A hexagon in the magnetic field B = 1.5

The vertices are (0, 0), (4, 0), (6, 2), (5, 5), (4, 5) and (2, 4). Bound the lowest eigenvalue λ₁ of the continuum (−i∇ − A)², with curl A = B and hard walls.

Bounds, including that on |A|, are rounded outwards (lower ones down, upper ones up). Percentages come from the printed bounds.

The flux is 1.5×19.5/2π = 4.66 quanta. Take A = B(0.1x − 0.5y + 0.6, 0.5x − 0.1y − 1.4).

corner | A/B | squared
(0, 0) | (0.6, −1.4) | 2.32
(4, 0) | (1, 0.6) | 1.36
(6, 2) | (0.2, 1.4) | 2
(5, 5) | (−1.4, 0.6) | 2.32
(4, 5) | (−1.5, 0.1) | 2.26
(2, 4) | (−1.2, −0.8) | 2.08

So |A| ≤ 1.53B, and by the triangle inequality no √λₙ moves faster than 1.53 per unit of B. If the bound so carried for level n exceeds Ritz value n − 1, Lehmann–Goerisch restores tight lower bounds below n. Each step thus spends at least one level. At B = 0, where Lehmann–Goerisch starts the chain from Liu's bound on a higher level, 1.0448 ≤ λ₁ ≤ 1.0449. Each row carries one bound to the next field, checks it against the Ritz value below it, and encloses λ₁ there.

at the old B | new B | carried bound | Ritz | λ₁
λ₃₆ ≥ 27.42 | 0.01 | (√27.42 − 0.0153)² ≥ 27.25 | λ₃₅ ≤ 26.43 | 1.044 to 1.045
λ₃₂ ≥ 24.84 | 0.02 | (√24.84 − 0.0153)² ≥ 24.68 | λ₃₁ ≤ 23.55 | 1.044 to 1.045
λ₃₀ ≥ 22.84 | 0.03 | (√22.84 − 0.0153)² ≥ 22.69 | λ₂₉ ≤ 22.37 | 1.045 to 1.046
λ₂₇ ≥ 21.12 | 0.04 | (√21.12 − 0.0153)² ≥ 20.97 | λ₂₆ ≤ 20.71 | 1.045 to 1.046
λ₂₆ ≥ 19.85 | 0.05 | (√19.85 − 0.0153)² ≥ 19.71 | λ₂₅ ≤ 19.17 | 1.045 to 1.046
λ₂₄ ≥ 18.79 | 0.06 | (√18.79 − 0.0153)² ≥ 18.65 | λ₂₃ ≤ 18.45 | 1.045 to 1.046
λ₂₃ ≥ 17.88 | 0.07 | (√17.88 − 0.0153)² ≥ 17.75 | λ₂₂ ≤ 17.47 | 1.046 to 1.047
λ₂₂ ≥ 17.23 | 0.08 | (√17.23 − 0.0153)² ≥ 17.10 | λ₂₁ ≤ 16.68 | 1.046 to 1.047
λ₂₁ ≥ 16.51 | 0.09 | (√16.51 − 0.0153)² ≥ 16.38 | λ₂₀ ≤ 16.04 | 1.047 to 1.048
λ₂₀ ≥ 15.91 | 0.11 | (√15.91 − 0.0306)² ≥ 15.66 | λ₁₉ ≤ 15.27 | 1.048 to 1.049
λ₁₉ ≥ 15.14 | 0.12 | (√15.14 − 0.0153)² ≥ 15.02 | λ₁₈ ≤ 14.76 | 1.049 to 1.050
λ₁₈ ≥ 14.65 | 0.17 | (√14.65 − 0.0765)² ≥ 14.07 | λ₁₇ ≤ 13.86 | 1.053 to 1.054
λ₁₇ ≥ 13.77 | 0.21 | (√13.77 − 0.0612)² ≥ 13.31 | λ₁₆ ≤ 13.14 | 1.058 to 1.059
λ₁₆ ≥ 13.01 | 0.25 | (√13.01 − 0.0612)² ≥ 12.57 | λ₁₅ ≤ 12.43 | 1.063 to 1.064
λ₁₅ ≥ 12.35 | 0.34 | (√12.35 − 0.1377)² ≥ 11.40 | λ₁₄ ≤ 11.27 | 1.079 to 1.080
λ₁₄ ≥ 11.21 | 0.35 | (√11.21 − 0.0153)² ≥ 11.10 | λ₁₃ ≤ 10.95 | 1.081 to 1.082
λ₁₃ ≥ 10.88 | 0.37 | (√10.88 − 0.0306)² ≥ 10.67 | λ₁₂ ≤ 10.55 | 1.085 to 1.086
λ₁₂ ≥ 10.48 | 0.5 | (√10.48 − 0.1989)² ≥ 9.231 | λ₁₁ ≤ 9.179 | 1.119 to 1.120
λ₁₁ ≥ 9.098 | 0.55 | (√9.098 − 0.0765)² ≥ 8.642 | λ₁₀ ≤ 8.512 | 1.134 to 1.135
λ₁₀ ≥ 8.478 | 0.58 | (√8.478 − 0.0459)² ≥ 8.212 | λ₉ ≤ 8.129 | 1.144 to 1.145
λ₉ ≥ 8.103 | 0.71 | (√8.103 − 0.1989)² ≥ 7.010 | λ₈ ≤ 6.885 | 1.193 to 1.194
λ₈ ≥ 6.873 | 0.77 | (√6.873 − 0.0918)² ≥ 6.400 | λ₇ ≤ 6.351 | 1.219 to 1.220
λ₇ ≥ 6.315 | 0.84 | (√6.315 − 0.1071)² ≥ 5.788 | λ₆ ≤ 5.702 | 1.251 to 1.252
λ₆ ≥ 5.690 | 1.03 | (√5.690 − 0.2907)² ≥ 4.387 | λ₅ ≤ 4.361 | 1.350 to 1.351
λ₄ ≥ 4.189 | 1.24 | (√4.189 − 0.3213)² ≥ 2.977 | λ₃ ≤ 2.935 | 1.479 to 1.480
λ₃ ≥ 2.928 | 1.41 | (√2.928 − 0.2601)² ≥ 2.105 | λ₂ ≤ 2.074 | 1.596 to 1.597
λ₂ ≥ 2.070 | 1.5 | (√2.070 − 0.1377)² ≥ 1.692 | λ₁ ≤ 1.663 | 1.66145 to 1.66236

After 27 steps with 526 quintic functions (9.2 s), 1.66145 ≤ λ₁ ≤ 1.66236, a width of 0.15% of the magnetic shift, which is about 1.66236 − 1.0448 = 0.61756. The Landau bound λ₁ ≥ B reaches 90% of λ₁, and the diamagnetic bound, which is the field-free 1.0448, reaches 63%. Uncertified, the field-free state has the position covariance C ≈ [0.646, 0.167; 0.167, 0.664], so its shift B² det C/tr C ≈ 0.689 in the best linear gauge is 1.12 times the true one.